Casimir bounds for spins 1 on a 9-site fragment of the triangular lattice

All 9 sites have spin s = 1. H = Σ J Sᵢ·Sⱼ over 12 bonds:
J = 2 on 1–2, 1–4, 4–7, 5–6, 6–9, 7–8
J = 1 on 2–4, 2–5, 3–6, 4–5, 4–8, 5–8
Bound E₀, the lowest of its 19,683 energies, by splitting H into solvable pieces.

Bounds are rounded outwards (lower ones down, upper ones up). Gaps, the slack and its shares come from the printed numbers.

If H is a sum of pieces, E₀ is at least the sum of their lowest eigenvalues. S(A) sums the spins on the sites A, so S(A)² = Σ s(s+1) + 2Σ Sᵢ·Sⱼ. Two such spins of sizes a and b, coupled to c (written a ⊗ b → c), have S(A)·S(B) = [c(c+1) − a(a+1) − b(b+1)]/2. Images are under (1 7)(2 8).

Minimizing each bond, E₀ ≥ −6×2×1×(1 + 1) − 6×1×(1 + 1) = −36. That would need S₄·S(1,2,5,7,8) = −5×2 = −10, below its minimum −6.

A star is a site with some of its neighbours. A linear program shares the couplings among stars:
  S₄·S(1,2,5,7,8) ≥ −1×(5 + 1) = −6
  S₆·S(3,5,9) ≥ −1×(3 + 1) = −4
  S₁·S(2,4) ≥ −1×(2 + 1) = −3; likewise S₇·S(4,8)
  S₂·S(1,5) ≥ −1×(2 + 1) = −3; likewise S₈·S(5,7)
  S₆·S(5,9) ≥ −1×(2 + 1) = −3
Pairs in several pieces get their full J: 2×1 = 2 on 1–2, 1–4, 5–6, 6–9 (and pairs equivalent by symmetry). So E₀ ≥ −6 − 4 − 2×3 − 2×3 − 3 = −25. No weights do better: ⟨Sᵢ·Sⱼ⟩ = −2 on 1–2, 4–5, 6–9, 7–8; −1 on 1–4, 2–4, 2–5, 3–6, 4–7, 4–8, 5–6, 5–8 obeys all such inequalities at this energy. But it makes S(1,2,4)² = 6 + 2×(−2 − 2×1) = −2, below its minimum 0.

Adding triangles:
  S₅·S(2,4,6,8) ≥ −1×(4 + 1) = −5
  S₆·S(3,5,9) ≥ −1×(3 + 1) = −4
  S₁·S(2,4) ≥ −1×(2 + 1) = −3; likewise S₇·S(4,8)
  0.5 S(1,2,4)² ≥ 0; likewise S(4,7,8)²
  S₆·S₉ ≥ −1×(1 + 1) = −2
Pairs in several pieces get their full J: 2×1 = 2 on 1–2, 1–4, 5–6, 6–9 (and pairs equivalent by symmetry). Subtract the squares' s(s+1) terms, 3×2 = 6. So E₀ ≥ −5 − 4 − 2×3 − 2 − 6 = −23. Bicliques such as S(1,5)·S(2,4) gain nothing.

S(A)², S(B)² and S(A)·S(B) commute, so mixed pieces are solvable too, bonded or not:
  S₅·S(2,4,6,8) ≥ −1×(4 + 1) = −5
  S₆·S(3,5,9) ≥ −1×(3 + 1) = −4
  2 S₁·S(2,4) + 0.5 S(2,4)² is least at 1 ⊗ 2 → 1: 2×(−3) + 0.5×6 = −3 [2 images]
  S₆·S₉ ≥ −1×(1 + 1) = −2
Pairs in several pieces get their full J: 2×1 = 2 on 5–6, 6–9 (and pairs equivalent by symmetry). Subtract the squares' s(s+1) terms, 2×2 = 4. So E₀ ≥ −5 − 4 − 2×3 − 2 − 4 = −21.

Any state's mean energy bounds E₀ from above. A collinear state with 2, 4, 6, 8 down frustrates 2–4, 4–8 and gives −6×2 − 4×1 + 2×1 = −14. In a coupled state Sᵢ acts as gᵢS(A) (projection theorem), with g = 1 at first. Joining A to B adds the energy K times the product S(A)·S(B), where K = Σ J gᵢgⱼ over the bonds between them:
  Align S(2,4) to 2: g = 1/2, inner bonds 1×1 = 1.
  Align S(3,5) to 2: g = 1/2.
  S₁ with S(2,4), 1 ⊗ 2 → 1: product (2 − 2 − 6)/2 = −3, K = 2×2×(1/2) = 2, energy −6; g scales by (2 − 3)/2 = −1/2 and 3/2.
  S(1,2,4) with S₈, 1 ⊗ 1 → 2: product (6 − 2 − 2)/2 = 1, K = 1×(3/4) = 0.75, energy 0.75; g scales by 1/2 and 1/2.
  S(1,2,4,8) with S₇, 2 ⊗ 1 → 1: product (2 − 6 − 2)/2 = −3, K = 2×(3/8) + 2×(1/2) = 1.75, energy −5.25; g scales by (6 − 3)/2 = 3/2 and −1/2.
  S(1,2,4,7,8) with S(3,5), 1 ⊗ 2 → 1: product (2 − 2 − 6)/2 = −3, K = 2×1×(1/2)×(9/16) + 1×(1/2)×(3/4) = 0.9375, energy −2.8125; g scales by (2 − 3)/2 = −1/2 and 3/2.
  S(1…5,7,8) with S₉, 1 ⊗ 1 → 2: product (6 − 2 − 2)/2 = 1, K = 0, energy 0; g scales by 1/2 and 1/2.
  S(1…5,7,8,9) with S₆, 2 ⊗ 1 → 1: product (2 − 6 − 2)/2 = −3, K = 1×(3/8) + 2×(3/8) + 2×(1/2) = 2.125, energy −6.375.
So E₀ ≤ 1 − 6 + 0.75 − 5.25 − 2.8125 − 6.375 = −18.6875, with S = 1.

method | certified E₀ | relative gap to −19.717
12 bonds | ≥ −36.000 | 83%
+ 51 stars | ≥ −25.000 | 27%
+ 4 triangles | ≥ −23.000 | 17%
+ 3 bicliques | ≥ −23.000 | 17%
5 pieces as above | ≥ −21.000 | 6.5%
SDP, ⟨O†O⟩ ≥ 0 for O linear in the spins (24 moments, <0.1 s) | ≥ −28.001 | 42%
SDP, O quadratic (402 moments, 0.2 s) | ≥ −19.845 | 0.65%
collinear | ≤ −14.000 | 29%
coupled | ≤ −18.687 | 5.2%
diagonalization (blocks ≤ 750, 0.5 s) | −19.718 to −19.717 | 0

Uncertified ⟨Sᵢ·Sⱼ⟩, averaged over images, in the ground state (coupled state in brackets): −1.572 (−1.500) on 1–2, −1.327 (−1.313) on 1–4, 0.893 (0.875) on 2–4, −1.165 (−0.984) on 2–5, −1.092 (−1.125) on 3–6, −1.048 (−0.844) on 4–5, −1.170 (−1.125) on 5–6, −1.550 (−1.500) on 6–9. The last split's slack, −19.717 + 21 = 1.283, divides among its pieces by how far their means in that state (from unrounded correlations) exceed their minima:
piece | mean | minimum | share with images
S₅·S(2,4,6,8) | −4.55 | −5 | 35%
S₆·S₉ | −1.55 | −2 | 35%
2 S₁·S(2,4) + 0.5 S(2,4)² | −2.904 | −3 | 15%
S₆·S(3,5,9) | −3.81 | −4 | 15%

Diagonalization finds S = 1 for the ground state. It puts other total spins, led by 2, above −18.838, so at least 0.879 higher.